Ising model on the lattice of corner-sharing octahedra: how to share the energy among clusters

The infinite lattice of corner-sharing octahedra consists of the integer points (x, y, z) with exactly one odd coordinate, with metric R² = x² + y² + z². Each site has a spin σ = ±1, and H = Σ J σᵢσⱼ − Σ h σᵢ, counting each pair once, with couplings labelled by symmetry class.

class | R² | example | pairs per site
1 | 2 | (1,0,0) to (0,1,0) | 4
2 | 4 | (0,1,0) to (2,1,0), ends share 2 class-1 neighbours | 2

Bound the ground-state energy per site, E₀, for (J₁, J₂, h) = (5, 2, 3), (3, 2, 9) and (6, −1, 31).

With spatial averages M = ⟨σ⟩ and C = ⟨σᵢσⱼ⟩, the energy per site is E = 4J₁C₁ + 2J₂C₂ − hM. If a cluster's energy ε averages to E over its symmetry images, then E₀ ≥ min ε. Equal shares divide each coefficient by the number of such terms in the cluster. Optimized shares, from a linear program, move weight between terms that are congruent under the lattice's symmetries. Consistent marginals also allow differences of congruent products that are not in H, which average to zero too. Every bound is checked exactly on all states. The clusters need not be nested, and a site's letter also stands for its value.

sites | cluster | terms in M, C₁, C₂ | states up to symmetry
4 | a (1,0,0), b (0,1,0), c (2,1,0), d (1,2,0) | 4, 4, 2 | 6
8 | a (0,1,0), b (2,1,0), c (0,0,1), d (2,0,1), e (0,2,1), f (2,2,1), g (0,1,2), k (2,1,2) | 8, 8, 8 | 34
9 | a (0,0,−1), b (2,0,−1), c (0,−1,0), d (2,−1,0), e (1,0,0), f (0,1,0), g (2,1,0), k (0,0,1), l (2,0,1) | 9, 16, 4 | 68
12 | a (1,0,0), b (0,1,0), c (2,1,0), d (1,2,0), e (0,0,1), f (2,0,1), g (0,2,1), k (2,2,1), l (1,0,2), m (0,1,2), o (2,1,2), p (1,2,2) | 12, 24, 12 | 144
13 | a (1,0,−2), b (0,0,−1), c (2,0,−1), d (1,−2,0), e (0,−1,0), f (2,−1,0), g (1,0,0), k (0,1,0), l (2,1,0), m (1,2,0), o (0,0,1), p (2,0,1), r (1,0,2) | 13, 24, 8 | 756

The 4-site cluster can be checked by hand. The table below lists its states up to symmetry, with their sums of the terms in M, C₁, C₂, and their energies.
For (5, 2, 3), equal shares for (M, C₁, C₂) are (−3/4, 5, 2), which gives ε₁ ≥ −16.
For (3, 2, 9), equal shares are (−9/4, 3, 2), which gives ε₂ ≥ −8.
For (6, −1, 31), equal shares are (−31/4, 6, −1), which gives ε₃ ≥ −26.

abcd | sums of its terms | 4ε₁ | 4ε₂ | 4ε₃
++++ | 4, 4, 2 | 84 | 28 | −36
+++− | 2, 0, 0 | −6 | −18 | −62
++−− | 0, 0, −2 | −16 | −16 | 8
+−−+ | 0, −4, 2 | −64 | −32 | −104
+−−− | −2, 0, 0 | 6 | 18 | 62
−−−− | −4, 4, 2 | 108 | 100 | 212

For (5, 2, 3), take σ = −1 only at (0,0,−1), (0,1,0), (0,3,0), (0,0,1), (1,0,2), (1,2,2), with periods (2,2,0), (2,−2,0), (2,0,4) (12-site cell). Its moments (M, C₁, C₂) are (0, −1/3, −1/3), so E₀ ≤ −8. The table gives a lowest state of each cluster under equal shares, and its lower bounds. Gaps, in brackets, are relative to the ordering energy (a uniformly random configuration’s energy minus this one’s), 8. Consistent marginals gain nothing over optimized shares on these clusters. An entry “same” repeats the bound to its left.

sites | lowest state | equal | optimized
4 | +−−+ | −16 (100%) | same
8 | +−−+−++− | −20 (150%) | −16 (100%)
9 | +−−++−++− | −43/3 (79%) | −9 (13%)
12 | ++−−−+−+−+−+ | −8 | same
13 | +−−−+++++−−−+ | −451/39 (45%) | −8

So E₀ = −8. On 8 sites equal shares pick +−−+−++−, which, averaged over the cluster's symmetries, gives ⟨ag⟩ = 1 but ⟨ab⟩ = −1, although these are congruent.

For (3, 2, 9), take σ = −1 only where 2x + z ≡ 0 mod 4 (6-site cell). Its moments are (1/3, −1/3, 1/3), so E₀ ≤ −17/3. Gaps, in brackets, are relative to the ordering energy, 17/3. Consistent marginals gain nothing over optimized shares on these clusters.

sites | lowest state | equal | optimized
4 | +−−+ | −8 (41%) | same
8 | +−−+−++− | −12 (112%) | −8 (41%)
9 | +−−++−++− | −11 (94%) | −25/3 (47%)
12 | +++−−−+++++− | −17/3 | same
13 | ++−+−+−−+++−+ | −131/13 (78%) | −17/3

So E₀ = −17/3.

For (6, −1, 31), take σ = −1 only where y ≡ 1 mod 2 (3-site cell). Its moments are (1/3, −1/3, 1), so E₀ ≤ −61/3. Gaps, in brackets, are relative to the ordering energy, 61/3. Consistent marginals gain nothing over optimized shares on these clusters.

sites | lowest state | equal | optimized
4 | +−−+ | −26 (28%) | same
8 | ++−−−−++ | −26 (28%) | same
9 | ++++−++++ | −235/9 (28%) | −61/3
12 | ++++−−−−++++ | −61/3 | same
13 | ++++−−+−−++++ | −285/13 (7.8%) | −61/3

So E₀ = −61/3. On 9 sites equal shares pick ++++−++++, which gives ⟨ae⟩ = −1 but ⟨ac⟩ = 1.

The linear programs for the two largest clusters took 0.06 s on 12 sites and 0.3 s on 13 sites.